Limits on short-range order in an alloy on the bcc lattice

The infinite bcc lattice consists of the integer points (x, y, z) with all three coordinates even or all odd, with metric R² = x² + y² + z². A fraction θ of the sites hold solute atoms (n = 1), and the rest host atoms (n = 0). Each symmetry class of pairs has a mean P = ⟨nᵢnⱼ⟩ and a Warren–Cowley parameter α = (P − θ²)/(θ − θ²).

class | R² | example | pairs per site
1 | 3 | (0,0,0) to (1,1,1) | 4
3 | 8 | (0,0,0) to (2,2,0) | 6
4 | 11 | (0,0,0) to (3,1,1) | 12

Bound α₄ from both sides, over all arrangements with (θ, α₁, α₃) = (1/4, −0.05, −0.1), (2/5, 0.05, 0.05), (2/5, −0.3, 0.75), (1/4, 0.35, 0.25) or (2/5, −0.5, 0.15).

An inequality that holds in every state of a small cluster can be averaged over all the cluster's symmetry images. That makes it a linear constraint on the moments (θ, P₁, P₃, P₄) in any configuration, periodic or not. Below, a, b, c, … are the values on a cluster's sites, in order, and brackets give the classes of their pairs. Coexisting domains of periodic structures attain any weighted mean of their moments.

For (1/4, −0.05, −0.1), P = (1 + 3α)/16.
Trivially P₁ ≥ 0, so α₁ ≥ −1/3. Let I be the pure host, with moments (0, 0, 0, 0). Let II be solute atoms only at (0,0,−2), (2,0,−2), (0,2,−2), (2,2,−2), (0,0,0), (2,0,0), (0,2,0), (2,2,0), (5,1,1), (1,5,1), (1,−1,3), (−1,1,3), (1,1,3), (3,1,3), (5,1,3), (1,3,3), (1,5,3), with periods (4,4,4), (4,−4,4), (−4,4,4) (64-site cell, space group Im-3m), with moments (17/64, 0, 1/16, 3/32). The mixture (1/17) I + (16/17) II attains it.
On the pair a (0,0,0), b (1,1,1) [in class 1], L₁ = ⟨a(1−b)⟩ = θ − P₁ ≥ 0.
P₁ = θ − L₁ ≤ 1/4, so α₁ ≤ 1. Let III be the pure solute, with moments (1, 1, 1, 1). The mixture (3/4) I + (1/4) III attains it.

Now fix α₁ = −0.05, so that P₁ = 17/320.
On the centred tetrahedron a (0,0,0), b (2,2,0), c (1,1,1), d (2,0,2), e (0,2,2) [ac, bc, cd, ce in class 1; ab, ad, ae, bd, be, de in 3], the integer N = a+b+c+d+e has ⟨N⟩ = 5θ and ⟨N²⟩ = 5θ + 8P₁ + 12P₃, so (N−1)(N−2) ≥ 0 gives L₂ = 1 − 5θ + 4P₁ + 6P₃ ≥ 0.
P₃ = (5θ + L₂ − 1 − 4P₁)/6 ≥ 1/160, so α₃ ≥ −3/10. Let IV be solute atoms only where 2x + z ≡ 0 mod 5 (5-site cell, space group I4/m), with moments (1/5, 0, 0, 1/15). Let V be solute atoms only at (0,0,0), with periods (1,1,1), (−1,3,−1), (−1,−1,3) (4-site cell, space group R-3m), with moments (1/4, 1/16, 0, 1/16). Let VI be solute atoms only where z ≡ 0 mod 3 (3-site cell, C11b order), with moments (1/3, 0, 1/9, 1/9). The mixture (3/32) IV + (17/20) V + (9/160) VI attains it.
On (0,0,0), (2,2,0) [in class 3], L₃ = ⟨b(1−a)⟩ = θ − P₃ ≥ 0.
P₃ = θ − L₃ ≤ 1/4, so α₃ ≤ 1. Let VII be solute atoms only where x ≡ 0 mod 2 (2-site cell, B2 order), with moments (1/2, 0, 1/2, 0). The mixture (177/320) I + (63/160) VII + (17/320) III attains it.

Now fix α₃ = −0.1, so that P₁ = 17/320 and P₃ = 7/160.
On a (2,0,0), b (0,2,0), c (3,1,1), d (1,3,1), e (0,0,2), f (1,1,3) [ac, bd, ef in 1; ab, ae, be, cd, cf, df in 3; ad, af, bc, bf, ce, de in 4], N = a+b+c+d+e+f has ⟨N⟩ = 6θ and ⟨N²⟩ = 6θ + 6P₁ + 12P₃ + 12P₄, so (N−1)(N−2) ≥ 0 gives L₄ = 1 − 6θ + 3P₁ + 6P₃ + 6P₄ ≥ 0.
P₄ = (6θ + L₄ − 1 − 3P₁ − 6P₃)/6 ≥ 5/384, so α₄ ≥ −19/72. Let VIII be solute atoms only at (0,0,0), (4,0,0), (0,4,0), (−1,−1,1), (2,2,2), (1,1,3), with periods (3,3,3), (3,−3,3), (−3,3,3) (27-site cell, space group I4/mmm), with moments (2/9, 2/27, 1/81, 1/81). Let IX be solute atoms only at (0,0,0), with periods (0,2,0), (2,0,2), (2,0,−2) (4-site cell, space group P4/mmm), with moments (1/4, 0, 1/12, 0). Let X be solute atoms only at (0,0,0), (4,0,0), (0,4,0), (−4,0,2), (0,0,2), (0,6,2), (0,0,6), with periods (1,1,1), (−3,7,−3), (−3,−3,7) (25-site cell, space group R-3m), with moments (7/25, 1/10, 1/50, 1/20). Let XI be solute atoms only where x − z ≡ 0 mod 3 (3-site cell, space group Fmmm), with moments (1/3, 1/6, 1/18, 1/18). The mixture (27/80) VIII + (2/5) IX + (15/64) X + (9/320) XI only reaches −173/720.
On a (0,0,0), b (2,0,0), c (0,2,0), d (1,1,1), e (3,1,1), f (1,3,1), g (0,0,2), k (1,1,3) [ad, bd, be, cd, cf, dg, gk in 1; ab, ac, ag, de, df, dk in a further class 2, with R² = 4; bc, bg, cg, ef, ek, fk in 3; ae, af, ak, bf, bk, ce, ck, eg, fg in 4], N = a+b+c+d−e−f+g−k has ⟨N⟩ = 2θ and ⟨N²⟩ = 8θ + 2P₁ + 12P₃ − 18P₄, so N(N−1) ≥ 0 gives L₅ = 3θ + P₁ + 6P₃ − 9P₄ ≥ 0.
P₄ = (3θ + P₁ + 6P₃ − L₅)/9 ≤ 341/2880, so α₄ ≤ 161/540. Let XII be solute atoms only at (−1,−1,−1), (−1,1,−1), (1,1,−1), (3,1,−1), (0,0,0), (0,2,0), (0,4,0), (2,4,0), (−1,−1,1), (3,−1,1), (3,1,1), (3,3,1), (0,0,2), (4,0,2), (0,2,2), (4,2,2), (−1,−1,3), (1,−1,3), (1,1,3), (1,3,3), (4,0,4), (4,2,4), (2,4,4), (4,4,4), with periods (6,0,0), (0,6,0), (0,0,6) (54-site cell, space group P2), with moments (4/9, 4/27, 23/162, 20/81). Let XIII be solute atoms only at (−2,0,−2), (3,1,−1), (0,0,0), (2,0,0), (−1,1,1), (3,1,1), (−2,0,2), (4,0,2), (1,1,3), (−2,0,4), (2,0,4), (0,0,6), with periods (0,2,0), (7,1,1), (1,1,7) (24-site cell, space group Imma), with moments (1/2, 11/48, 13/72, 41/144). The mixture (7/60) I + (5/8) IV + (3/40) XII + (11/60) XIII only reaches 431/1620. These bounds on α₄ span 42% of a lone pair's range, −1/3 to 1.

For (2/5, 0.05, 0.05), P = (4 + 6α)/25, so P₁ = 43/250 and P₃ = 43/250.
On the sites of L₅, N = a+b+c−d+e+f+g+k has ⟨N⟩ = 6θ and ⟨N²⟩ = 8θ − 2P₁ + 12P₃ + 18P₄, so (N−2)(N−3) ≥ 0 gives L₆ = 3 − 11θ − P₁ + 6P₃ + 9P₄ ≥ 0.
P₄ = (11θ + P₁ + L₆ − 3 − 6P₃)/9 ≥ 3/50, so α₄ ≥ −5/12. Let XIV be solute atoms only at (1,−1,−1), (−1,1,−1), (1,1,−1), (0,0,0), (0,4,0), (−1,−1,1), (1,−1,1), (1,3,1), (2,2,2), (0,4,2), (0,0,4), (2,0,4), with periods (3,3,3), (3,−3,3), (−3,3,3) (27-site cell, space group C2/m), with moments (4/9, 13/54, 23/162, 23/162). Let XV be solute atoms only where 2x − 3y + z ≡ 0, 2, 4, 6 mod 9 (9-site cell, space group P-1), with moments (4/9, 5/18, 1/6, 5/36). The mixture (184/375) XI + (3/125) XIV + (38/125) XV + (68/375) VII only reaches −49/135.
On a (1,1,−1), b (0,0,0), c (2,0,0), d (0,2,0), e (2,2,0), f (1,−1,1), g (−1,1,1), k (1,1,1), l (3,1,1), m (1,3,1), o (0,0,2), p (2,0,2), r (0,2,2), s (1,1,3), add these lines, whose means follow the arrows:
  2(l + m + s) + a + b + c + d + f + g + k + o → 14θ
  bk + ck + dk + ek + ko + kp + kr − (ab + bf + bg + el + em + lp + mr + ps + rs) → −2P₁
  2(al + am + fl + fs + gm + gs + lm + ls + ms) + be + bp + br + ep + er + pr → 24P₃
  −(ap + ar + ef + eg + fr + gp) − 2(ao + bl + bm + bs + cg + cm + cs + df + dl + ds + es + lo + lr + mo + mp) → −36P₄
  bc + bd + bo + ce + cp + de + dr + op + or − (ak + fk + gk) − 2(kl + km + ks) → 0, in class 2
Over 2¹⁴ states the least sum is 0, so L₇ = 7θ − P₁ + 12P₃ − 18P₄ ≥ 0.
P₄ = (7θ − P₁ + 12P₃ − L₇)/18 ≤ 391/1500, so α₄ ≤ 151/360. Let XVI be solute atoms only where 2x − y + 5z ≡ 0, 2, 6, 12 mod 16 (8-site cell, space group P-1), with moments (1/2, 3/16, 5/24, 5/16). The mixture (164/875) I + (513/875) XII + (152/875) XVI + (46/875) III only reaches 481/1260. These bounds on α₄ span 50% of a lone pair's range, −2/3 to 1.

For (2/5, −0.3, 0.75), P = (4 + 6α)/25, so P₁ = 11/125 and P₃ = 17/50.
On a cluster of 14 sites, optimized weights (not listed), checked on all 2¹⁴ states, give L₈ = 72θ − 112P₁ − 72P₃ + 127P₄ ≥ 0.
P₄ = (112P₁ + 72P₃ + L₈ − 72θ)/127 ≥ 692/15875, so α₄ ≥ −308/635. Let XVII be solute atoms only where x + y − z ≡ 0, 1, 2 mod 8 (8-site cell, space group R-3m), with moments (3/8, 3/16, 3/16, 1/16). Let XVIII be solute atoms only where x + y − z ≡ 0, 1, 2, 3, 4 mod 10 (10-site cell, space group R-3m), with moments (1/2, 7/20, 3/10, 1/5). The mixture (191/1125) I + (136/1125) XVII + (196/375) VII + (14/75) XVIII only reaches −259/540.
On a (−1,1,−1), b (0,0,0), c (2,0,0), d (0,2,0), e (2,2,0), f (−1,1,1), g (1,1,1) [ab, ad, bf, bg, cg, df, dg, eg in 1; af, bc, bd, ce, de, fg in 2; ag, be, cd in 3; ac, ae, cf, ef in 4], N = a+b−c+d−e+f−g has ⟨N⟩ = θ and ⟨N²⟩ = 7θ + 8P₁ − 6P₃ − 8P₄, so N(N−1) ≥ 0 gives L₉ = 3θ + 4P₁ − 3P₃ − 4P₄ ≥ 0.
P₄ = (3θ + 4P₁ − 3P₃ − L₉)/4 ≤ 133/1000, so α₄ ≤ −9/80. Let XIX be solute atoms only where x + y + z ≡ 0, 2 mod 5 (5-site cell, space group R-3m), with moments (2/5, 1/20, 1/5, 1/5). The mixture (213/1000) I + (3/10) XIX + (207/500) VII + (73/1000) III attains it. These bounds on α₄ span 22% of a lone pair's range, −2/3 to 1. They rule out α₄ = 0.

For (1/4, 0.35, 0.25), P = (1 + 3α)/16, so P₁ = 41/320 and P₃ = 7/64.
On a cluster of 14 sites, optimized weights (not listed), checked on all 2¹⁴ states, give L₁₀ = 16θ − 26P₁ − 16P₃ + 31P₄ ≥ 0.
P₄ = (26P₁ + 16P₃ + L₁₀ − 16θ)/31 ≥ 173/4960, so α₄ ≥ −137/930. Let XX be solute atoms only at (1,1,−1), (0,0,0), (1,−1,1), (−1,1,1), (−2,2,2), (−1,3,3), with periods (4,4,0), (4,0,4), (0,4,4) (32-site cell, space group Fd-3m), with moments (3/16, 1/16, 1/16, 0). Let XXI be solute atoms only at (0,0,0), (0,2,0), (0,0,2), (0,2,2), with periods (1,1,1), (4,−4,0), (−3,−1,5) (14-site cell, space group P-1), with moments (2/7, 9/56, 1/14, 1/24). The mixture (41/150) I + (1/50) XX + (21/100) XXI + (149/300) XVII only reaches −109/900.
On a (1,1,−1), b (0,0,0), c (2,2,0), d (1,−1,1), e (−1,1,1), f (2,0,2), g (0,2,2) [ab, ac, bd, be, df, eg in 1; ad, ae, bc, bf, bg, cf, cg, de, fg in 3; af, ag, cd, ce, dg, ef in 4], N = b+c+f+g−a−d−e has ⟨N⟩ = θ and ⟨N²⟩ = 7θ − 12P₁ + 18P₃ − 12P₄, so N(N−1) ≥ 0 gives L₁₁ = θ − 2P₁ + 3P₃ − 2P₄ ≥ 0.
P₄ = (θ − 2P₁ + 3P₃ − L₁₁)/2 ≤ 103/640, so α₄ ≤ 21/40. The mixture (923/1760) I + (117/1760) XII + (83/220) XIII + (7/220) III only reaches 2951/5940. These bounds on α₄ span 50% of a lone pair's range, −1/3 to 1.

For (2/5, −0.5, 0.15), P = (4 + 6α)/25, so P₁ = 1/25 and P₃ = 49/250.
On the octahedron a (1,1,−1), b (2,0,0), c (0,2,0), d (1,−1,1), e (−1,1,1), f (0,0,2) [ab, ac, bd, ce, df, ef in 1; ad, ae, bc, bf, cf, de in 3; af, be, cd in 4], N = a+b+c+d+e+f has ⟨N⟩ = 6θ and ⟨N²⟩ = 6θ + 12P₁ + 12P₃ + 6P₄, so (N−2)(N−3) ≥ 0 gives L₁₂ = 1 − 4θ + 2P₁ + 2P₃ + P₄ ≥ 0.
P₄ = 4θ + L₁₂ − 1 − 2P₁ − 2P₃ ≥ 16/125, so α₄ ≥ −2/15. Let XXII be solute atoms only where 2x + z ≡ 0, 2 mod 5 (5-site cell, space group C2/m), with moments (2/5, 1/10, 1/10, 1/5). Let XXIII be solute atoms only where x + 2z ≡ 0, 2, 4 mod 7 (7-site cell, space group C2/m), with moments (3/7, 1/14, 4/21, 4/21). The mixture (9/25) VI + (7/25) XXII + (21/125) XXIII + (24/125) VII attains it.
On a cluster of 17 sites, optimized weights (not listed), checked on all 2¹⁷ states, give L₁₃ = 27 − 75θ + 133P₁ + 21P₃ − 39P₄ ≥ 0.
P₄ = (27 − 75θ + 133P₁ + 21P₃ − L₁₃)/39 ≤ 1609/9750, so α₄ ≤ 49/2340. Let XXIV be solute atoms only where 3x − z ≡ 0, 2 mod 8 (4-site cell, space group Imma), with moments (1/2, 1/8, 1/4, 7/24). The mixture (54/125) VI + (7/25) XIX + (2/25) VII + (26/125) XXIV only reaches 7/360. These bounds on α₄ span 9.3% of a lone pair's range, −2/3 to 1.

The searches whose results were kept took 9 s.